Magnetization steps of spins 3/2 on a Möbius ladder with 4 rungs

All 8 sites have spin s = 3/2. H = Σ J Sᵢ·Sⱼ over 12 bonds:
J = 1 on 1–2, 1–5, 1–8, 2–3, 2–6, 3–4, 3–7, 4–5, 4–8, 5–6, 6–7, 7–8
Bound the lowest energy E(S) of each total spin. With M the total Sᶻ, which M are provably the ground state's in H − hM?

Bounds on E(S) are rounded outwards (lower ones down, upper ones up), and the largest ε is rounded up. Gaps, steps and percentages come from the printed numbers.

The polarized state has E(12) = 12×2.25 = 27. A magnon Σ uᵢS⁻ᵢ lowers this by ε if εuᵢ = Σⱼ J sⱼ(uᵢ − uⱼ). Here Σⱼ J sⱼ is 4.5 on every site, which leads to ε(ε − 3)²(ε − 6)(ε² − 12ε + 63/2)² = 0. The largest ε is the top root of ε² − 12ε + 63/2, just under 8.1214 (2-fold). With each spin split into 2s spins 1/2, magnons are bosons whose hard cores and SᶻSᶻ repulsion (J > 0) only raise the energy, so E(12 − k) ≥ 27 − 8.1214k, and ε is the saturation field.

For S = 8, split H − 6M into solvable pieces, whose minima add up to a lower bound. S(A) sums the spins on the sites A, and a ⊗ b → c gives the sizes of two spins and of their sum. M′ is a piece's own M:
  0.5 S₁·S₂ − M′ is least at 3/2 ⊗ 3/2 → 1: 0.5×(−2.75) − 1×1 = −2.375; likewise S₁·S₈, S₂·S₃, S₃·S₄, S₄·S₅, S₅·S₆, S₆·S₇ and S₇·S₈
  0.5 S(1,4)·S(5,8) − 2M′ is least at 3 ⊗ 3 → 3: 0.5×(−6) − 2×3 = −9; likewise S(1,6)·S(2,5), S(2,7)·S(3,6) and S(3,8)·S(4,7)
Bonds in several pieces get their full J: 2×0.5 = 1 on 1–2, 1–5 (and bonds equivalent by symmetry). The pieces' fields total 2×2 + 2×1 = 6 on every site. The sum is −8×2.375 − 4×9 = −55, so at M = S, E(S) ≥ −55 + 6S.

A moment bound minimizes ⟨H⟩ requiring only ⟨O†O⟩ ≥ 0 for spin polynomials O of a given degree (at degree 3, scalars and vectors on connected sites), and that S² acts as S(S+1) in the moments used. From degree 2 it also uses two facts about a sector's lowest state: ⟨[H, Sᵢ·Sⱼ×Sₖ]⟩ = 0, and ⟨[O, [H, O]]⟩ ≥ 0 for O = Σ c Sᵢ·Sⱼ. At S = 8 the sizes are 4 (<0.1 s), 42 (<0.1 s) and 203 (0.2 s) moments. Certified bounds on E(S), with the pieces retuned for each S:
S | multiplets | magnons ≥ | pieces ≥ | degree 1 ≥ | degree 2 ≥ | degree 3 ≥ | trial ≤
11 | 7 | 18.878 | 18.000 | 8.454 | 18.541 | 18.866 | 18.879
10 | 28 | 10.757 | 9.000 | 1.009 | 10.794 | 11.099 | 11.380
9 | 84 | 2.635 | 1.000 | −5.759 | 3.747 | 4.109 | 4.522
8 | 202 | −5.486 | −7.000 | −11.850 | −2.604 | −2.194 | −1.701
7 | 406 | −13.607 | −13.000 | −17.264 | −8.263 | −7.814 | −7.236
6 | 700 | −21.729 | −19.000 | −22.001 | −13.226 | −12.749 | −12.128
5 | 1044 | −29.850 | −24.000 | −26.062 | −17.486 | −16.995 | −16.359
4 | 1351 | −37.972 | −29.000 | −29.446 | −21.013 | −20.543 | −19.934
3 | 1505 | −46.093 | −32.000 | −32.153 | −23.807 | −23.384 | −22.828
2 | 1400 | −54.214 | −33.000 | −34.183 | −25.894 | −25.508 | −25.066
1 | 1000 | −62.336 | −33.000 | −35.537 | −27.275 | −26.900 | −26.643
0 | 364 | −70.457 | −33.000 | −36.214 | −27.979 | −27.577 | −27.563

Relative to the spectrum's width, about 27 + 27.563 = 54.563, the worst gaps to the trial energies are 79% for magnons (at S = 0), 17% for pieces (at S = 3), 19% for degree 1 (at S = 11), 2.1% for degree 2 (at S = 5) and 1.2% for degree 3 (at S = 5).

M = S is lowest wherever its trial energy − hS is below the lower bound − hS′ of every other spin S′. That proves these steps below saturation:
  M = 0 between h = 0 and −26.9 + 27.563 = 0.663
  M = 1 between h = −26.643 + 27.577 = 0.934 and −25.508 + 26.643 = 1.135
  M = 10 between h = 11.38 − 4.109 = 7.271 and 18.878 − 11.38 = 7.498
  M = 11 between h = 18.879 − 11.099 = 7.78 and 27 − 18.879 = 8.121
The widest of these, at M = 0, spans 8.2% of the saturation field. The table leaves M = 2, 3, 4, 5, 6, 7, 8 and 9 undecided.